The lowest F° level of four bosons on a centre of charge 6, by projecting the repulsion

Four identical spinless bosons of unit mass and charge −1 move around a fixed charge Z = 6. In the continuum and in atomic units, H = Σᵢ(pᵢ²/2 − 6/rᵢ) + Σᵢ<ⱼ 1/rᵢⱼ. The sector F° has L = 3 and odd parity, with multiplets at E₁ ≤ E₂ ≤ …. Enclose E₁.

Bounds and ranges are rounded outwards (lower ends down, upper ends up), with the blocks' levels rounded down. The shares kept and each step's gap come from the printed numbers.

Without repulsion the orbitals lie at −18/n², and F° begins with 1s³4f at −55.125; 1s³5f at −54.72. So E₁ ≥ −55.125. As Z → ∞ the lowest level becomes 1s³4f. The hydrogenic Slater integrals of 1s³4f, in units of Z, are F⁰ = 5/8 for 1s²; F⁰ = 122069/1953125, G³ = 704/48828125 for 1s4f.

For a projector P on pair functions, Cauchy–Schwarz gives 1/r₁₂ ≥ P(P r₁₂ P)⁻¹P (Bazley). With a single function this replaces ⟨1/r₁₂⟩ by 1/⟨r₁₂⟩. At Z = 6 the six pairs of 1s³4f F° are:
pair | number | ⟨1/r₁₂⟩ | ⟨r₁₂⟩ | share kept
1s² S | 3 | F⁰ = 3.750 | 0.3646 | 73%
1s4f F° | 3 | F⁰ + G³/7 = 0.3750 | 3.010 | 89%
Summed over pairs, that keeps 9.22 of a repulsion of 12.4.

Let P cover all pairs from 1s, 4f, so that a boson outside this set feels no repulsion. Lower all omitted orbitals of each l to the first of them, written for instance ≥5f (Fox). This comparison Hamiltonian splits into blocks. The inner block, with all four in the set, has three states, starting at −45.900. The others have infinitely degenerate levels. Here are the lowest few, one for each symmetry of the core, which is named by its largest component:
1s³ S + ≥5f: −45.772 − 18/25 ≥ −46.492
1s² S + ≥2p, ≥3d: −33.258 − 18/4 − 18/9 ≥ −39.758
The first undercuts −45.900, so E₁ ≥ −46.492.

Next we add hydrogenic shells or compact orbitals r^(l+j) exp(−12r), j = 0, 1, …, whose one-boson levels are also replaced by lower bounds. Compact (1,1) means one s and one p in all. At each step E₁ lies above the lesser of the two block columns, and below full CI in the same orbitals, all verified in interval arithmetic. Gaps are relative to 11.295, the best CI energy's rise above −55.125, and times leave out the integrals and the other moves.
step | added | states | inner block's lowest level | lowest other block | CI | gap | seconds | other moves tried, and their gaps
1 | 1s, 4f | 3 | −45.900 | S + ≥5f at −46.492 | −42.749 | 33% | 0.2 | –
2 | compact (1,1) | 18 | −44.611 | S + ≥5f at −45.201 | −43.045 | 19% | 0.06 | 5f–6f: 28%
3 | compact (2,2,1) | 165 | −44.083 | S + ≥5f at −44.674 | −43.376 | 11% | 0.2 | 5f–6f: 13%
4 | 5f–6f | 734 | −44.236 | S + ≥7f at −44.322 | −43.658 | 5.9% | 0.5 | compact (3,3,2,1): 8.8%
5 | compact (3,3,2,1) | 3344 | −44.058 | S + ≥7f at −44.143 | −43.780 | 3.2% | 1.5 | 7f: 5.1%
6 | compact (5,4,3,2) | 10884 | −43.990 | S + ≥7f at −44.075 | −43.826 | 2.2% | 3.4 | 7f: 2.5%
7 | 7f | 14928 | −43.990 | S + ≥8f at −43.989 | −43.826 | 1.5% | 4.3 | compact (7,6,5,4,3): 1.7%
8 | compact (7,6,5,4,3) | 117168 | −43.940 | S + ≥8f at −43.939 | −43.830 | 0.97% | 35 | 8f: 1.5%
Step 4 moves the limiting block's ≥5f to ≥7f, worth 18(1/25 − 1/49) = 0.353, and the bound, now set by S + ≥7f, gains 0.352. Step 7 moves the limiting block's ≥7f to ≥8f, worth 18(1/49 − 1/64) = 0.0861, and the bound, now set by the inner block, gains 0.085. Thus −43.940 ≤ E₁ ≤ −43.830, from step 8.

These diagnostics are uncertified, and use unrounded values. The last CI state's repulsion of 10.2 comes mainly from the pair symmetries below. The fourth column is the share that the projection misses in each step's own CI state. The last is how far the lowest inner level, whichever state that then is, falls if this symmetry's repulsion is dropped.
symmetry | pairs | repulsion | missed at steps 1–8 | fall
S | 3.00 | 9.64 | 27%, 6.6%, 2.9%, 2.9%, 2.0%, 1.6%, 1.6%, 1.1% | 10.3
F° | 3.00 | 0.562 | 11%, 11%, 11%, 0.19%, 0.20%, 0.21%, 0.20%, 0.20% | 0.842
In all 0.11 is missed, 99% of it in S pairs, against a last gap of 0.110. Traces aside, the CI state (in brackets, the inner block's) has 2.997 (2.997) s, 0.003 (0.003) p and 1.000 (1.000) f bosons, and in unscreened orbitals it includes 55% (55%) 1s³5f, 33% (34%) 1s³4f and 7.1% (6.9%) 1s³6f.

The F° continuum starts at the lowest S level of three bosons, which a separate calculation puts in [−43.56, −43.55]. So E₁ is bound by 0.27 to 0.39. With the inner block's next level in place of its lowest, the best step gives only E₂ ≥ −43.939, which proves no gap above E₁.

Beyond first order, Δ = E₁ + (49/32)Z² − 2.06250Z lies in [−1.190, −1.080]. Projection and CI at other charges give:
Z = 4 (1s, 4f–11f + 14 compact): E₁ in [−17.441, −17.321], Δ in [−1.191, −1.071]
Z = 10 (1s, 4f–5f + 25 compact): E₁ in [−133.800, −133.578], Δ in [−1.300, −1.078]